Delsarte–Yudin bounds for 160 particles on the sphere S¹⁴ with the Yukawa repulsion exp(−2r)/r

N = 160 classical particles lie on the unit sphere in ℝ¹⁵, and r is the chord between two. The energy E sums exp(−2r)/r over all 12720 pairs, and E₀ is its minimum.

Bounds are rounded outwards (lower ones down, upper ones up). Gaps come from the printed bounds, and shares of the gap are rounded so that they add up.

Write exp(−2r)/r as f(t), with t = x·y = 1 − r²/2. The zonal polynomials of S¹⁴ are P₁ = t, P₂ = (15t² − 1)/14, P₃ = (17t³ − 3t)/14, P₄ = (323t⁴ − 102t² + 3)/224, P₅ = (399t⁵ − 190t³ + 15t)/224, … By the addition theorem, each structure factor S_k = 1 + (1/80) Σ_pairs P_k(t) is a sum of squares. For h = Σ c_k P_k,
E = 12800 c₀ − 80 h(1) + Σ_pairs (f − h) + 80 Σ_(k≥1) c_k S_k,
so E₀ ≥ 12800 c₀ − 80 h(1) if h ≤ f and c₁, c₂, … ≥ 0.

Where should h touch f? The uniform moments are ⟨t^j⟩ = 0, 1/15, 0, 1/85, 0, … If S₁ to S_m vanished, a particle's 159 partners would have Σ t^j = 160⟨t^j⟩ − 1 = −1, 29/3, −1, 15/17, −1, … up to j = m. Rule m, the Gauss or Radau quadrature for these sums, puts w partners at each root t of a polynomial. As f's derivatives are nonnegative, its Hermite interpolant there is an h ≤ f. Each has c_k ≥ 0, and proves E₀ ≥ 80 Σ w f. The last column is the rule's own 1 + Σ w P_(m+1)(t), which no real configuration can make negative. All entries are calculated from the unrounded t and w.
m | polynomial | t (w) | f(t) | lower bound | S_(m+1)
1 | 159t + 1 | −0.006 (159) | 0.04129 | 525.2 | −10
2 | (t + 1)(237t − 13) | −1 (9.22), 0.055 (149.78) | 0.009158, 0.04651 | 564.0 | −9.9
3 | 216t² + 21t − 13 | −0.299 (66.05), 0.201 (92.95) | 0.02471, 0.06319 | 600.48 | −0.29
4 | (t + 1)(221t² + 16t − 13) | −1 (0.28), −0.281 (69.12), 0.209 (89.6) | 0.009158, 0.02542, 0.06426 | 601.36 | 1.1
At m = 5, 85t³ + 357t² + 27t − 21 has a root outside (−1, 1). Rule 4 has S₆ = 1.9, S₇ = 0.54, S₈ = 1.1, S₉ = 0.79, S₁₀ = 1.3, and nothing negative up to k = 18, so by duality those degrees add nothing.

For an explicit h of degree 4, round the nodes to −1, −0.3, −0.3, 0.2, 0.2 (doubled where h is tangent). Calculated unrounded and shown to 6 decimals, f's divided differences are
order 0: 0.009158, 0.024658, 0.024658, 0.062987, 0.062987
order 1: 0.022143, 0.040068, 0.076659, 0.138958
order 2: 0.025607, 0.073181, 0.1246
order 3: 0.039645, 0.102838
order 4: 0.052661
h = 0.009158 + 0.022143(t + 1) + 0.025607(t + 1)(t + 0.3) + 0.039645(t + 1)(t + 0.3)² + 0.052661(t + 1)(t + 0.3)²(t − 0.2)
= 0.041603 + 0.08026t + 0.108523t² + 0.11337t³ + 0.052661t⁴
= 0.049458 + 0.100266 P₁ + 0.116809 P₂ + 0.093363 P₃ + 0.03652 P₄.
Here f − h = (t + 1)(t + 0.3)²(t − 0.2)² f⁽⁵⁾(ξ)/120 ≥ 0, h(1) = 0.396416 and E₀ ≥ 601.3.

The best of 81 numerical descents has, numerically, 160 inequivalent sites, with t from −0.596 to 0.376. Its verified energy gives 601.36 ≤ E₀ ≤ 603.13. Random positions average 641.86, so the correlation energy (the amount that the upper bound saves) is 38.73. Relative to the correlation energy, the gap is 201% at degree 1, 101% at 2, 6.8% at 3 and 4.6% at 4.

Of the remaining gap of 1.77, Σ (f − h) supplies 70.9% (all shares are uncertified, and from unrounded values). Here the trial's pairs are assigned to the relaxed optimum's nearest shell in t:
r | partners, relaxed | partners, trial | share of gap
1.258 | 89.6 | 91.3 | 46.1%
1.601 | 69.1 | 67.7 | 24.8%
2.000 | 0.28 | 0 | 0%
The S_k supply 29.1%. Forbidding P_k at degree 4 adds the last column to the relative gap. A 0 means zero within the solvers' tolerance.
k | c_k | relaxed S_k | trial S_k | share of gap | loss
1 | 0.101 | 0 | 4.7×10⁻⁸ | under 0.1% | 863%
2 | 0.118 | 0 | 0.00015 | 0.1% | 196%
3 | 0.0959 | 0 | 0.0067 | 2.9% | 96%
4 | 0.0385 | 0 | 0.15 | 26.1% | 2.3%

No slack term can exceed the gap, so a ground state has every r ≥ 0.26 (by interval bounds on the last f − h; the trial's least is 1.117) and S₁ ≤ 1.77/(80c₁) ≤ 0.22, or |Σx| ≤ 6.0.